Lower bounds from spin-reflection positivity for an acyclic C₁₂H₁₄ non-Kekulé diradical in the Hubbard model

The molecule is C₁₂H₁₄, with the SMILES [CH2]C=CC(C=C)=CC([CH2])=CC=C. Its 12 carbons, numbered in that order, have one π orbital each, and the 11 bonds are 1–2–3–4–5–6, 7–8–9, 10–11–12, 4–7 and 8–10. The Hamiltonian is H = −t Σ hᵢⱼ + U Σ nᵢ↑nᵢ↓, where hᵢⱼ = Σσ (c†ᵢσ cⱼσ + h.c.) hops along a bond. Here t = 1 and U = 1.5, so energies are in units of t.

E(M) is the lowest energy of this finite lattice model with 12 π electrons and Sᶻ = M, that is, with total spin at least M. We certify these energies and the spin gap.

Bounds are rounded outwards (lower ones down, upper ones up), unless marked ≈. Differences and percentages come from the printed numbers, and errors marked < are rounded up.

Atoms 1, 3, 5, 7, 9, 10 and 12 form one sublattice, against five in the other, and we start from half the difference, M = 1. Exchange particles and holes for the down spins, with a sign on one sublattice. A state becomes a 792×792 matrix W, indexed by the occupations a of seven up electrons and b of seven down holes. H acts as L(W) = TW + WT + D∘W, where T is the spinless hopping, ∘ multiplies entries, and D(a, b) = 10.5 − 1.5a·b. The cross term is minus a Gram matrix.

Replacing a Hermitian W by |W| can't raise that term and changes no other, so some lowest state has W₀ ⪰ 0 (Lieb). If W ≻ 0 and L(W) ⪰ eW, then E(1) tr(W₀W) = tr(W₀L(W)) ≥ e tr(W₀W). This matrix form of Barta's bound needs only 792×792 factorizations for 627,264 amplitudes. The Hückel levels are ±2.132, ±1.764, ±1.301, ±1.140, ±0.595 and 0 (twice). W = 1 has L(W) = 2T, so the lowest seven give e ≈ 2×(−6.932) = −13.864. The best determinant found gives −9.72709 and a converged Lanczos vector −10.17050. Errors below are measured from the latter, as shares of the correlation energy between the two, 0.44341.

The matrix exp(−βT) is a projected spin-density-wave state, and multiplying its entries by exp(−gD), a Gutzwiller factor, keeps it positive. With tr W² = 1 and δ = 10⁻⁷ added to the diagonal, the largest e and the Rayleigh quotient bracket E(1) (a dash is below −100):

β | g = 0 | g = 0.05 | g = 0.1 | g = 0.2 | g = 0.3
0.3 | [−11.8, −5.6] | [−11.9, −5.3] | [−12.0, −5.0] | [−12.2, −4.5] | [−12.4, −4.0]
0.5 | [−11.03, −7.7] | [−11.14, −7.4] | [−11.3, −7.1] | [−11.5, −6.6] | [−11.7, −5.9]
0.7 | [−12.6, −8.7] | [−10.75, −8.6] | [−10.83, −8.4] | [−11.05, −7.9] | [−11.3, −7.3]
1.5 | [–, −9.64] | [−40, −9.76] | [−18.8, −9.83] | [−10.44, −9.78] | [−10.64, −9.52]
3 | [–, −9.67] | [−58, −9.86] | [−30, −9.99] | [−19.3, −10.098] | [−17.1, −9.97]
10 | [–, −9.62] | [–, −9.82] | [−100, −9.97] | [−66, −10.093] | [−53, −9.99]

The best lower bound here, at β = 1.5 and g = 0.2, errs by 61%, and the best upper bound, at β = 3 and g = 0.2, by 16%. The latter state's own lower bound is worse than that of W = 1. Lanczos vectors grown from W = 1 needn't be positive, so δ is tuned for their lower bounds.

steps | least eigenvalue of W | δ | E(1) ≥ | error | E(1) ≤ | error
4 | −0.04 | 0.1 | −11.85 | 379% | −7.838 | 526%
8 | −0.01 | 0.1 | −10.69 | 117% | −9.806 | 82%
12 | −0.02 | 0.3 | −11.67 | 338% | −10.124 | 10%
16 | −0.004 | 0.1 | −11.90 | 390% | −10.1678 | 0.61%
24 | −8×10⁻⁵ | 0.001 | −10.89 | 162% | −10.17048 | 0.0045%
32 | −7×10⁻⁶ | 10⁻⁴ | −10.238 | 15% | −10.17050 | <0.003%

After 89 Lanczos steps, W's eigenvalues begin 0.939, 0.164, 0.149, 0.131 and 0.110, and 41 of the 792 are below 10⁻⁷. With δ = 10⁻⁹ it proves −10.17051 ≤ E(1) ≤ −10.17050, in 7.4 s. Other sectors go the same way.

M | size of W | free electrons | E(M) ≥ | E(M) ≤ | E(M) − E(M − 1)
0 | 924 | −13.864 | −10.1706 | −10.1705 | –
1 | 792 | −13.864 | −10.1706 | −10.1705 | [−0.0001, 0.0001]
2 | 495 | −12.674 | −9.3102 | −9.3101 | [0.8603, 0.8605]
3 | 220 | −10.394 | −7.6066 | −7.6065 | [1.7035, 1.7037]
4 | 66 | −7.792 | −5.7325 | −5.7324 | [1.8740, 1.8742]
5 | 12 | −4.264 | −3.1158 | −3.1157 | [2.6166, 2.6168]
6 | 1 | 0.000 | 0.0000 | 0.0000 | [3.1157, 3.1158]

So E(1) belongs to a triplet, no state lies more than 0.0001 below it, and the lowest state of higher spin is 0.8603 to 0.8605 above it, against 1.190 for free electrons.